Density-matrix bounds for cyanogen (NCCN) as the C1–N1 bond stretches, (8e, 8o)

The model geometry is linear, with these bond lengths in Å: C1–N1, C2–N2 1.15; C1–C2 1.38. From there C1–N1 is set to r = 1, 1.15, 1.4, 1.7, 2, 2.3 and 2.9 Å, the pieces moving rigidly. At each point H is the Coulomb Hamiltonian of 8 electrons in the 8 natural orbitals of a ¹A₁ CASSCF/def2-SVP solution, with 9 inner orbitals (7 a₁, 1 b₁, 1 b₂) kept full. This finite model is defined by its integrals in double precision, and its lower bounds say nothing about the continuum.

Orbitals at 1.15 Å (C2v labels; main atomic weights):
1 (a₁): σ(C1–C2); C2 2p 32%, C1 2s 24%, C1 2p 24%
2 (a₁): σ(C1–N1); N1 2p 56%, C1 2p 22%
3 (b₁), 4 (b₂): π(C1–N1); N1 2p 51%, C1 2p 47%
5 (b₁), 6 (b₂): π*(C1–N1); N1 2p 48%, C1 2p 48%
7 (a₁): σ*(C1–N1, C1–C2); C1 2s 53%, N1 2p 18%
8 (a₁): σ*(C1–N1, C1–C2); C1 2p 41%, C2 2s 26%, C2 2p 13%

E(r) is H's lowest singlet eigenvalue, in millihartree (mEh) from −184.437 hartree. The correlation energy will mean its depth below the restricted Hartree–Fock solution of H that is reached from Φ, the closed-shell determinant of these orbitals with most weight in that state. How do the lower bounds hold up along this path, and do MP2 or coupled cluster fall below them?

Energy bounds are rounded outwards (lower ones down, upper ones up), and MP2, CCSD and CCSD(T) energies towards E. The bounds' gaps, and the percentages that follow, come from the printed numbers.

⟨H⟩ is linear in the one- and two-electron density matrices (the moments), so its minimum under conditions that every state obeys is a lower bound, here certified in interval arithmetic. The minimizing moments are called the optimum. With annihilators a, occupations n = a†a and their total N, ⟨B†B⟩ ≥ 0 for any linear combination B of monomials aa (D), a†a† (Q) or a†a (G). For aaa (T1) or a†aa (T2), the three-electron terms cancel in ⟨B†B + BB†⟩ ≥ 0. The moments are spin-invariant, and obey the sum rules ⟨X(N − 8)⟩ = ⟨XS_z⟩ = 0 for X = 1 or a†a.

Full CI gives the trial state Ψ (¹A₁), which is numerically exact, so the gaps below are the lower bounds' own slack.
r | natural occupations | weight of Φ | correlation energy | E ≤
1 Å | 1.99 1.99 1.96 1.96 0.04 0.04 0.02 0.01 | 0.95 | 115 | −51.576
1.15 Å | 1.99 1.98 1.94 1.94 0.06 0.06 0.02 0.01 | 0.92 | 142 | −142.120
1.4 Å | 1.99 1.96 1.87 1.87 0.13 0.13 0.04 0.01 | 0.86 | 198 | −75.31
1.7 Å | 1.99 1.90 1.71 1.71 0.29 0.29 0.10 0.01 | 0.70 | 263 | 56.16
2 Å | 1.99 1.75 1.42 1.42 0.58 0.58 0.25 0.01 | 0.43 | 293 | 137.81
2.3 Å | 1.99 1.51 1.19 1.19 0.81 0.81 0.49 0.01 | 0.22 | 341 | 171.569
2.9 Å | 1.99 1.19 1.05 1.05 0.95 0.95 0.81 0.01 | 0.10 | 392 | 186.129

Lower bounds, with each gap as a share of the correlation energy:
r | DQ | DQG | DQG+T1 | DQG+T1+T2
1 Å | −546 (430%) | −61.61 (8.7%) | −55.10 (3.1%) | −52.058 (0.42%)
1.15 Å | −807 (468%) | −154.79 (8.9%) | −147.27 (3.6%) | −143.034 (0.64%)
1.4 Å | −1095 (515%) | −94.63 (9.8%) | −84.58 (4.7%) | −77.58 (1.1%)
1.7 Å | −1393 (551%) | 29.9 (10%) | 42.43 (5.2%) | 51.56 (1.7%)
2 Å | −1626 (602%) | 109.8 (9.6%) | 125.64 (4.2%) | 133.57 (1.4%)
2.3 Å | −1798 (578%) | 151.1 (6.0%) | 165.69 (1.7%) | 170.046 (0.45%)
2.9 Å | −2046 (569%) | 178.66 (1.9%) | 185.268 (0.22%) | 185.988 (0.036%)
mean seconds | 0.06 | 0.1 | 0.2 | 1.6

Next is the DQG optimum, uncertified. An eigenvalue is the least value of a condition's mean square over B with coefficients of norm 1 (– if above −10⁻⁵).
r | DQG gap | largest difference from Ψ's occupations | T1 eigenvalue | T2 eigenvalue | gap closed by T1
1 Å | 10.034 | 0.0046 | −0.0038 | −0.0053 | 65%
1.15 Å | 12.67 | 0.0081 | −0.0050 | −0.0069 | 59%
1.4 Å | 19.32 | 0.017 | −0.0075 | −0.011 | 52%
1.7 Å | 26.26 | 0.012 | −0.022 | −0.030 | 48%
2 Å | 28.01 | 0.027 | −0.049 | −0.059 | 57%
2.3 Å | 20.469 | 0.084 | −0.072 | −0.089 | 71%
2.9 Å | 7.469 | 0.072 | −0.063 | −0.095 | 88%

At 1.15 Å, Ψ has the leading weights |22220000⟩ 0.924, |22111100⟩ 0.019, |22022000⟩ 0.016 (digits are occupations of that point's natural orbitals, in order). The DQG optimum violates T1, for example on orbitals 1 [σ(C1–C2)], 5 [π*(C1–N1)] and 7, 8 [σ*(C1–N1, C1–C2)]. Take B₁ = a₇↑a₅↑a₁↓ and B₂ = a₈↑a₅↑a₁↓ (braces are anticommutators).
rounded mean of | Ψ | DQG
{B₁†, B₁} = n₁↓n₅↑n₇↑ + (1−n₁↓)(1−n₅↑)(1−n₇↑) = 1 − n₁↓ − n₅↑ − n₇↑ + n₁↓n₅↑ + n₁↓n₇↑ + n₅↑n₇↑ | 0.0048 | 0.0025
{B₂†, B₂} = n₁↓n₅↑n₈↑ + (1−n₁↓)(1−n₅↑)(1−n₈↑) | 0.0029 | 0.0003
{B₁†, B₂} = [n₁↓n₅↑ − (1−n₁↓)(1−n₅↑)]a†₇↑a₈↑ = −(1 − n₁↓ − n₅↑)a†₇↑a₈↑ | −0.0028 | −0.0023
In the last column the cross term's size exceeds the Cauchy–Schwarz limit √(0.0025×0.0003) = 0.0009. For B = B₁ + B₂, ⟨B†B + BB†⟩ = 0.0025 + 0.0003 − 2×0.0023 = −0.0018, against 0.0021 in Ψ. Alone, this 2×2 block gives E ≥ −154.76, closing 0.2% of the gap.

That optimum also violates T2, for example on orbitals 1 [σ(C1–C2)], 3 [π(C1–N1)] and 7, 8 [σ*(C1–N1, C1–C2)]. Take B₁ = a†₃↓a₇↑a₁↑ and B₂ = a†₃↓a₈↑a₁↑.
rounded mean of | Ψ | DQG
{B₁†, B₁} = n₁↑(1−n₃↓)n₇↑ + (1−n₁↑)n₃↓(1−n₇↑) = n₃↓ − n₁↑n₃↓ + n₁↑n₇↑ − n₃↓n₇↑ | 0.0064 | 0.0057
{B₂†, B₂} = n₁↑(1−n₃↓)n₈↑ + (1−n₁↑)n₃↓(1−n₈↑) | 0.0028 | 0.0001
{B₁†, B₂} = [n₁↑(1−n₃↓) − (1−n₁↑)n₃↓]a†₇↑a₈↑ = (n₁↑ − n₃↓)a†₇↑a₈↑ | −0.0029 | −0.0026
In the last column the cross term's size exceeds the Cauchy–Schwarz limit √(0.0057×0.0001) = 0.0008. For B = B₁ + 2B₂, ⟨B†B + BB†⟩ = 0.0057 + 4×0.0001 − 4×0.0026 = −0.0043, against 0.0060 in Ψ. Alone, this 2×2 block gains next to nothing.

At 2 Å, where the DQG gap is largest in mEh, Ψ has the leading weights |22220000⟩ 0.427, |22111100⟩ 0.117, |22022000⟩ 0.111. The DQG optimum violates T1, for example on orbitals 2 [σ(C1–N1)], 3, 4 [π(C1–N1)], 5, 6 [π*(C1–N1)] and 7 [σ*(C1–N1)]. Take B₁ = a₇↓a₆↑a₅↑, B₂ = a₆↓a₃↑a₂↑ and B₃ = a₇↓a₄↑a₃↑, with {B₁†, B₂} = 0.
rounded mean of | Ψ | DQG
{B₁†, B₁} = n₅↑n₆↑n₇↓ + (1−n₅↑)(1−n₆↑)(1−n₇↓) = 1 − n₅↑ − n₆↑ − n₇↓ + n₅↑n₆↑ + n₅↑n₇↓ + n₆↑n₇↓ | 0.503 | 0.487
{B₂†, B₂} = n₂↑n₃↑n₆↓ + (1−n₂↑)(1−n₃↑)(1−n₆↓) | 0.189 | 0.220
{B₃†, B₃} = n₃↑n₄↑n₇↓ + (1−n₃↑)(1−n₄↑)(1−n₇↓) | 0.103 | 0.022
{B₁†, B₃} = [n₇↓ + (1−n₇↓)]a†₅↑a†₆↑a₄↑a₃↑ = a†₅↑a†₆↑a₄↑a₃↑ | 0.068 | 0.093
{B₂†, B₃} = −[n₃↑ + (1−n₃↑)]a†₂↑a†₆↓a₇↓a₄↑ = −a†₂↑a†₆↓a₇↓a₄↑ | −0.099 | −0.079
For B = B₁ − B₂ − 4B₃, the last column gives ⟨B†B + BB†⟩ = 0.487 + 0.220 + 16×0.022 − 8×0.093 − 8×0.079 = −0.317, against 1.004 in Ψ. Alone, this 3×3 block gives E ≥ 110.0, closing 0.7% of the gap.

That optimum also violates T2, for example on orbitals 3, 4 [π(C1–N1)], 5, 6 [π*(C1–N1)] and 7 [σ*(C1–N1)]. Take B₁ = a†₇↓a₄↑a₃↑ and B₂ = a†₇↓a₆↑a₅↑.
rounded mean of | Ψ | DQG
{B₁†, B₁} = n₃↑n₄↑(1−n₇↓) + (1−n₃↑)(1−n₄↑)n₇↓ = n₇↓ + n₃↑n₄↑ − n₃↑n₇↓ − n₄↑n₇↓ | 0.470 | 0.484
{B₂†, B₂} = n₅↑n₆↑(1−n₇↓) + (1−n₅↑)(1−n₆↑)n₇↓ | 0.070 | 0.004
{B₁†, B₂} = [(1−n₇↓) + n₇↓]a†₃↑a†₄↑a₆↑a₅↑ = a†₃↑a†₄↑a₆↑a₅↑ | 0.068 | 0.093
In the last column the cross term's size exceeds the Cauchy–Schwarz limit √(0.484×0.004) = 0.044. For B = B₁ − 4B₂, ⟨B†B + BB†⟩ = 0.484 + 16×0.004 − 8×0.093 = −0.196, against 1.046 in Ψ. Alone, this 2×2 block gains next to nothing.

At 2.9 Å, Ψ has the leading weights |22111100⟩ 0.108, |22220000⟩ 0.095, |21121010⟩ 0.083. The DQG optimum violates T2, for example on orbitals 2 [σ(C1–N1)], 3, 4 [π(C1–N1)], 5, 6 [π*(C1–N1)] and 7 [σ*(C1–N1)]. Take B₁ = a†₆↓a₇↑a₄↓, B₂ = a†₃↑a₇↑a₅↑ and B₃ = a†₇↓a₇↑a₂↓.
rounded mean of | Ψ | DQG
{B₁†, B₁} = n₄↓(1−n₆↓)n₇↑ + (1−n₄↓)n₆↓(1−n₇↑) = n₆↓ − n₄↓n₆↓ + n₄↓n₇↑ − n₆↓n₇↑ | 0.381 | 0.362
{B₂†, B₂} = (1−n₃↑)n₅↑n₇↑ + n₃↑(1−n₅↑)(1−n₇↑) | 0.398 | 0.330
{B₃†, B₃} = n₂↓n₇↑(1−n₇↓) + (1−n₂↓)(1−n₇↑)n₇↓ | 0.105 | 0.048
{B₁†, B₂} = [n₇↑ + (1−n₇↑)]a†₃↑a†₄↓a₆↓a₅↑ = a†₃↑a†₄↓a₆↓a₅↑ | 0.112 | 0.076
{B₁†, B₃} = −[n₇↑ + (1−n₇↑)]a†₄↓a†₇↓a₆↓a₂↓ = −a†₄↓a†₇↓a₆↓a₂↓ | −0.109 | −0.145
{B₂†, B₃} = −[n₇↑ + (1−n₇↑)]a†₅↑a†₇↓a₃↑a₂↓ = −a†₅↑a†₇↓a₃↑a₂↓ | −0.111 | −0.139
For B = B₁ + B₂ + 3B₃, the last column gives ⟨B†B + BB†⟩ = 0.362 + 0.330 + 9×0.048 + 2×0.076 − 6×0.145 − 6×0.139 = −0.428, against 0.628 in Ψ. Alone, this 3×3 block, the better of two tried, gives E ≥ 178.93, closing 3.6% of the gap.

MP2, CCSD (iterated from the CISD amplitudes) and CCSD(T) are floating-point values for the same H, on the restricted Hartree–Fock solution that Φ relaxes to. A value below a lower bound is marked with the first rung that shows it. Unmarked values lie above E.
r | HOMO–LUMO gap (hartree) | MP2 | CCSD | CCSD(T)
1 Å | 1.02 | −40.7 | −50.74 | −50.90
1.15 Å | 0.82 | −134.5 | −140.36 | −140.59
1.4 Å | 0.59 | −82.9 < DQG+T1+T2 | −70.3 | −70.7
1.7 Å | 0.44 | 175.7 | 65.8 | 27.1 < DQG
2 Å | 0.37 | 334.6 | 163.6 | −37.0 < DQG
2.3 Å | 0.26 | 372.0 | 232.3 | 25.4 < DQG
2.9 Å | 0.19 | 411.3 | 309.4 | 308.4
MP2 is below this H's exact energy at 1.4 Å, by at least −77.58 − (−82.9) = 5.32 mEh (2.7% of the correlation energy). CCSD(T) is below this H's exact energy at 1.7 Å, 2 Å and 2.3 Å, at 2 Å by at least 133.57 − (−37.0) = 170.57 mEh (58% of the correlation energy).

One point's lower bound and another's upper bound enclose E(2.9 Å) − E(1.15 Å), which the trial energies put at 328.249.
conditions | at least | at most | width over that
DQG | 178.66 − (−142.120) = 320.78 | 186.129 − (−154.79) = 340.919 | 6.1%
DQG+T1 | 185.268 − (−142.120) = 327.388 | 186.129 − (−147.27) = 333.399 | 1.8%
DQG+T1+T2 | 185.988 − (−142.120) = 328.108 | 186.129 − (−143.034) = 329.163 | 0.32%
DQG proves that 1.15 Å is the lowest of these points in this orbital space, whereas DQ cannot rule out 1 Å, 1.4 Å, 1.7 Å, 2 Å, 2.3 Å or 2.9 Å.